A moment hierarchy for spins 3/2 on a 12-site fragment of the triangular lattice

All 12 sites have spin s = 3/2. H = Σ J Sᵢ·Sⱼ over 16 bonds:
J = 1 on 1–2, 1–7, 2–3, 2–7, 3–4, 3–8, 4–5, 4–8, 5–6, 5–9, 6–9, 8–10, 8–11, 10–11, 10–12, 11–12
It has 1.7×10⁷ states and 16 site symmetries. Enclose its ground-state energy E₀.

Bounds are rounded outwards (lower ones down, upper ones up). Gaps and percentages come from the printed bounds.

Luttinger–Tisza. As a matrix, J + diag(μ) ⪰ 0 for μ = 1 on {1,6,7,9,10,11}, 2 on {2,3,4,5,12} and 3 on {8}. Then H + ½Σ μSᵢ² is a sum of squares, and E₀ ≥ −½Σ μ s(s+1) = −½(6×1×3.75 + 5×2×3.75 + 3×3.75) ≥ −35.625. With s² instead, unentangled states have ⟨H⟩ ≥ −21.375.

Or split H into solvable pieces and their symmetry images, and add up the minima. S(A) sums the spins on the sites A:
  0.5 S(1,2,7)² ≥ 0.5×(1/2)×(3/2) = 0.375; likewise S(5,6,9)²
  0.5 S(3,4,8)² ≥ 0.5×(1/2)×(3/2) = 0.375
  S₈·S(10,11) ≥ −(3/2)×(3 + 1) = −6
  0.5 S(10,11,12)² ≥ 0.5×(1/2)×(3/2) = 0.375
  S₂·S₃ ≥ −(3/2)×(3/2 + 1) = −3.75; likewise S₄·S₅
Subtract the squares' s(s+1) terms, 6×3.75 = 22.5. So E₀ ≥ 2×0.375 + 0.375 − 6 + 0.375 − 2×3.75 − 22.5 = −34.5. Luttinger–Tisza's optimum would make S₈·S(10,11) ≈ −7.5, below its minimum.

Matrix-product states of spin 0 keeping 10, 30 and 45 multiplets (1 s) certify E₀ ≤ −28.858, −28.931 and −28.931. From below, minimize ⟨H⟩ over moments that obey ⟨O†O⟩ ≥ 0 for O in a growing span of operators, and two commutator conditions that any ground state meets. Quadratics are Sᵢ·Sⱼ, Sᵢ×Sⱼ and the symmetric traceless tensors SᵢᵃSⱼᵇ (also with i = j). Gaps are relative to the best trial energy, −28.931:
  the identity and the 12 spins, which is Luttinger–Tisza with the best μ (23 moments, <0.1 s): E₀ ≥ −35.625, gap 23%
  + quadratics on the 16 bonds (171 moments, <0.1 s): E₀ ≥ −29.634, gap 2.4%
  + quadratics on 29 pairs within distance 2 (303 moments, 0.2 s): E₀ ≥ −29.414, gap 1.7%
  + quadratics on all 66 pairs (494 moments, 0.5 s): E₀ ≥ −29.369, gap 1.5%
  + ⟨[H, Sᵢ·Sⱼ×Sₖ]⟩ = 0 (494 moments, 0.5 s): E₀ ≥ −29.341, gap 1.4%
  + ⟨[O†, [H, O]]⟩ ≥ 0 (494 moments, 1 s): E₀ ≥ −29.296, gap 1.3%
  + Sᵢ(Sⱼ·Sₖ) and Sᵢ·Sⱼ×Sₖ on connected sites (1152 moments, 3 s): E₀ ≥ −29.116, gap 0.64%
So −2.4264 ≤ E₀/12 ≤ −2.4109. Entanglement gains at least −21.375 + 28.931 = 7.556, and the enclosure's width, 0.185, is 2.4% of that.

The quadratics gain 6.256 in reaching −29.369. That bound falls to −29.787 (7% of the gain lost) without Sᵢ·Sⱼ, falls to −33.519 (66% of the gain lost) without Sᵢ×Sⱼ and falls to −29.378 (under 1% of the gain lost) without the tensors.

Uncertified mean ⟨Sᵢ·Sⱼ⟩ in the last relaxation (trial state in brackets), for 26 of the 66 pairs:
  distance 1: −1.22 (−1.10) on 4 pairs like 1–2, −2.61 (−2.75) on 2 pairs like 1–7, −2.79 (−2.85) on 2 pairs like 2–3, −2.13 (−2.51) on 3–4, −0.98 (−0.62) on 2 pairs like 3–8, −2.57 (−2.91) on 2 pairs like 8–10, 1.32 (2.25) on 10–11
  distance 2: 0.76 (0.70) on 4 pairs like 1–3
  distance 3: −0.58 (−0.66) on 4 pairs like 1–4
  distance 4: 0.44 (0.50) on 4 pairs like 1–5
The pieces' gap of 19% arises as the trial state's unrounded correlations give 0.5 S(1,2,7)² ≈ 0.67 against 0.375, 0.5 S(3,4,8)² ≈ 1.9 against 0.375, S₈·S(10,11) ≈ −5.83 against −6, 0.5 S(10,11,12)² ≈ 1.9 against 0.375 and S₂·S₃ ≈ −2.85 against −3.75.

With ⟨H⟩ at most the trial energy, quadratics and commutators certify that in any ground state ⟨Sᵢ·Sⱼ⟩ on 10–11 is in [−0.57, 2.25], which leaves its sign open. Likewise S(S+1) ≤ 5.8, so the total spin is at most 1.